Concavity in a coupling for the Bose–Hubbard model on the complete bipartite graph of 2 + 3 sites

The bonds ⟨ij⟩ are 1–3, 1–4, 1–5, 2–3, 2–4, 2–5. N bosons have H = −Σ t(bᵢ†bⱼ + bⱼ†bᵢ) + Σ U nᵢ(nᵢ − 1)/2. Bound the lowest eigenvalue E(U) over the whole range given, and at its midpoint the ground-state mean O of dH/dU, which is Σ nᵢ(nᵢ − 1)/2.
  (a) N = 2; t = 1; 0 ≤ U ≤ 4
  (b) N = 2; t = 1; −2 ≤ U ≤ 0
  (c) N = 2; t = 1; −3 ≤ U ≤ 1
  (d) N = 2; t = 2; 0 ≤ U ≤ 2

Bounds are rounded outwards (lower ones down, upper ones up). Percentages come from the rounded numbers as printed.

(a) Use the symmetric wavefunction ψ of the N positions, labelled by the sites' occupations. A hop from a site with n bosons then carries a factor n. No off-diagonal element is positive, so by Perron–Frobenius some ground state is nonnegative and has every symmetry. Up to the site permutations (3 4 5), (1 2) and (3 4), the amplitudes (with their weights) are ψ₁ on 20000 (2), ψ₂ on 11000 (2), ψ₃ on 10100 (12), ψ₄ on 00200 (3), ψ₅ on 00110 (6). The weight w counts the configurations that share an amplitude, times N!/Π nᵢ!. H is symmetric for the squared norm Σ wψ², and ⟨H⟩ = Σ wψ(Hψ)/Σ wψ². On the amplitudes, H acts as
  (Hψ)₁ = Uψ₁ − 6ψ₃
  (Hψ)₂ = −6ψ₃
  (Hψ)₃ = −ψ₁ − ψ₂ − ψ₄ − 2ψ₅
  (Hψ)₄ = −4ψ₃ + Uψ₄
  (Hψ)₅ = −4ψ₃

For any positive ψ, the lowest level is a weighted average of the entry-by-entry ratios Hψ/ψ, as the overlap of ψ with that nonnegative ground state shows. So the least ratio is a lower bound (Barta). Barta's bound at the two ends:
  at U = 0, ψ = (60, 60, 49, 40, 40) gives Hψ = (−294, −294, −240, −196, −196) and E ≥ −49/10 = −4.9
  at U = 4, ψ = (24, 45, 33, 16, 30) gives Hψ = (−102, −198, −145, −68, −132) and E ≥ −22/5 = −4.4
A minimum of linear functions is concave, so in between E lies above the chord through these bounds: E ≥ −4.9 + 0.125U.

The trial state (9, 13, 10, 6, 9) gives
  E ≤ [−1080 − 1560 − 5520 − 720 − 2160 + (162 + 108)U]/(162 + 338 + 1200 + 108 + 486) = (−11040 + 270U)/2294,
so −4.650 ≤ E(2) ≤ −4.57. The midpoint's ground state is a trial state at both ends, so E(midpoint ± s) ≤ E(midpoint) ± sO. Thus (−4.4 + 4.57)/2 ≤ O ≤ (−4.57 + 4.9)/2, or 0.085 ≤ O ≤ 0.165. Numerically (uncertified) E(2) ≈ −4.578 and O ≈ 0.122, so the range is 66% of |O|.

(b) Now
  (Hψ)₁ = Uψ₁ − 6ψ₃
  (Hψ)₂ = −6ψ₃
  (Hψ)₃ = −ψ₁ − ψ₂ − ψ₄ − 2ψ₅
  (Hψ)₄ = −4ψ₃ + Uψ₄
  (Hψ)₅ = −4ψ₃

Barta's bound at the two ends:
  at U = −2, ψ = (52, 33, 30, 35, 22) gives Hψ = (−284, −180, −164, −190, −120) and E ≥ −82/15 ≥ −5.47
  at U = 0, ψ = (60, 60, 49, 40, 40) gives Hψ = (−294, −294, −240, −196, −196) and E ≥ −49/10 = −4.9
The chord gives E ≥ −4.9 + 0.285U.

The trial state (13, 10, 9, 9, 7) gives
  E ≤ [−1404 − 1080 − 4968 − 972 − 1512 + (338 + 243)U]/(338 + 200 + 972 + 243 + 294) = (−9936 + 581U)/2047,
so −5.185 ≤ E(−1) ≤ −5.13. The ends then give (−4.9 + 5.13) ≤ O ≤ (−5.13 + 5.47), or 0.230 ≤ O ≤ 0.340. Numerically E(−1) ≈ −5.140 and O ≈ 0.276, so the range is 40% of |O|.

(c) Now
  (Hψ)₁ = Uψ₁ − 6ψ₃
  (Hψ)₂ = −6ψ₃
  (Hψ)₃ = −ψ₁ − ψ₂ − ψ₄ − 2ψ₅
  (Hψ)₄ = −4ψ₃ + Uψ₄
  (Hψ)₅ = −4ψ₃

Barta's bound at the two ends:
  at U = −3, ψ = (52, 26, 25, 35, 17) gives Hψ = (−306, −150, −147, −205, −100) and E ≥ −153/26 ≥ −5.89
  at U = 1, ψ = (42, 51, 40, 28, 34) gives Hψ = (−198, −240, −189, −132, −160) and E ≥ −189/40 ≥ −4.73
The chord gives E ≥ −5.02 + 0.29U.

The trial state (13, 10, 9, 9, 7) gives
  E ≤ [−1404 − 1080 − 4968 − 972 − 1512 + (338 + 243)U]/(338 + 200 + 972 + 243 + 294) = (−9936 + 581U)/2047,
so −5.310 ≤ E(−1) ≤ −5.13. The ends then give (−4.73 + 5.13)/2 ≤ O ≤ (−5.13 + 5.89)/2, or 0.200 ≤ O ≤ 0.380. Numerically E(−1) ≈ −5.140 and O ≈ 0.276, so the range is 65% of |O|.

(d) Now
  (Hψ)₁ = Uψ₁ − 12ψ₃
  (Hψ)₂ = −12ψ₃
  (Hψ)₃ = −2ψ₁ − 2ψ₂ − 2ψ₄ − 4ψ₅
  (Hψ)₄ = −8ψ₃ + Uψ₄
  (Hψ)₅ = −8ψ₃

Barta's bound at the two ends:
  at U = 0, ψ = (60, 60, 49, 40, 40) gives Hψ = (−588, −588, −480, −392, −392) and E ≥ −49/5 = −9.8
  at U = 2, ψ = (42, 51, 40, 28, 34) gives Hψ = (−396, −480, −378, −264, −320) and E ≥ −9.45
The chord gives E ≥ −9.8 + 0.175U.

The trial state (14, 15, 12, 9, 10) gives
  E ≤ [−4032 − 4320 − 16704 − 2592 − 5760 + (392 + 243)U]/(392 + 450 + 1728 + 243 + 600) = (−33408 + 635U)/3413,
so −9.625 ≤ E(1) ≤ −9.6. The ends then give (−9.45 + 9.6) ≤ O ≤ (−9.6 + 9.8), or 0.150 ≤ O ≤ 0.200. Numerically E(1) ≈ −9.604 and O ≈ 0.181, so the range is 28% of |O|.